A dodecomino in the magnetic field B = 1.5

■ ■ · · ·
■ ■ ■ ■ ■
■ ■ ■ ■ ■

These unit squares have the origin at the picture's lower left corner. Bound the lowest eigenvalue λ₁ of the continuum (−i∇ − A)², with curl A = B and hard walls.

Bounds, including that on |A|, are rounded outwards (lower ones down, upper ones up). Percentages come from the printed bounds.

The flux is 1.5×12/2π = 2.86 quanta. Take A = B(−0.8y + 1.2, 0.2x − 0.5).

hull corner | A/B | squared
(0, 0) | (1.2, −0.5) | 1.69
(5, 0) | (1.2, 0.5) | 1.69
(5, 2) | (−0.4, 0.5) | 0.41
(2, 3) | (−1.2, −0.1) | 1.45
(0, 3) | (−1.2, −0.5) | 1.69

So |A| ≤ 1.3B, and by the triangle inequality no √λₙ moves faster than 1.3 per unit of B. If the bound so carried for level n exceeds Ritz value n − 1, Lehmann–Goerisch restores tight lower bounds below n. Each step thus spends at least one level. At B = 0, where Lehmann–Goerisch starts the chain from Liu's bound on a higher level, 2.4751 ≤ λ₁ ≤ 2.4753. Each row carries one bound to the next field, checks it against the Ritz value below it, and encloses λ₁ there.

at the old B | new B | carried bound | Ritz | λ₁
λ₁₉ ≥ 25.96 | 0.11 | (√25.96 − 0.143)² ≥ 24.52 | λ₁₈ ≤ 24.30 | 2.476 to 2.477
λ₁₈ ≥ 24.11 | 0.16 | (√24.11 − 0.065)² ≥ 23.47 | λ₁₇ ≤ 23.31 | 2.478 to 2.479
λ₁₇ ≥ 23.18 | 0.17 | (√23.18 − 0.013)² ≥ 23.05 | λ₁₆ ≤ 22.83 | 2.478 to 2.479
λ₁₆ ≥ 22.66 | 0.27 | (√22.66 − 0.13)² ≥ 21.43 | λ₁₅ ≤ 21.27 | 2.484 to 2.485
λ₁₅ ≥ 21.12 | 0.35 | (√21.12 − 0.104)² ≥ 20.17 | λ₁₄ ≤ 20.06 | 2.490 to 2.491
λ₁₄ ≥ 20.00 | 0.39 | (√20.00 − 0.052)² ≥ 19.53 | λ₁₃ ≤ 19.38 | 2.494 to 2.495
λ₁₃ ≥ 19.30 | 0.6 | (√19.30 − 0.273)² ≥ 16.97 | λ₁₂ ≤ 16.84 | 2.520 to 2.522
λ₁₂ ≥ 16.82 | 0.65 | (√16.82 − 0.065)² ≥ 16.29 | λ₁₁ ≤ 16.16 | 2.528 to 2.530
λ₁₁ ≥ 16.11 | 0.83 | (√16.11 − 0.234)² ≥ 14.28 | λ₁₀ ≤ 14.16 | 2.562 to 2.563
λ₁₀ ≥ 14.14 | 0.92 | (√14.14 − 0.117)² ≥ 13.27 | λ₉ ≤ 13.22 | 2.582 to 2.583
λ₉ ≥ 13.18 | 1.08 | (√13.18 − 0.208)² ≥ 11.71 | λ₈ ≤ 11.65 | 2.622 to 2.623
λ₈ ≥ 11.63 | 1.1 | (√11.63 − 0.026)² ≥ 11.45 | λ₇ ≤ 11.38 | 2.628 to 2.629
λ₇ ≥ 11.35 | 1.23 | (√11.35 − 0.169)² ≥ 10.23 | λ₆ ≤ 10.16 | 2.666 to 2.667
λ₆ ≥ 10.08 | 1.41 | (√10.08 − 0.234)² ≥ 8.648 | λ₅ ≤ 8.572 | 2.725 to 2.726
λ₅ ≥ 8.560 | 1.5 | (√8.560 − 0.117)² ≥ 7.889 | λ₄ ≤ 6.689 | 2.75760 to 2.75780

After 15 steps with 851 quintic functions (2.3 s), 2.75760 ≤ λ₁ ≤ 2.75780, a width of 0.071% of the magnetic shift, which is about 2.75780 − 2.4751 = 0.2827. Also 3.685 ≤ λ₂ ≤ 3.686 and 5.164 ≤ λ₃ ≤ 5.165. The Landau bound λ₁ ≥ B reaches 54% of λ₁, and the diamagnetic bound, which is the field-free 2.4751, reaches 90%. Uncertified, the field-free state has the position covariance C ≈ [0.739, −0.124; −0.124, 0.233], so its shift B² det C/tr C ≈ 0.363 in the best linear gauge is 1.28 times the true one.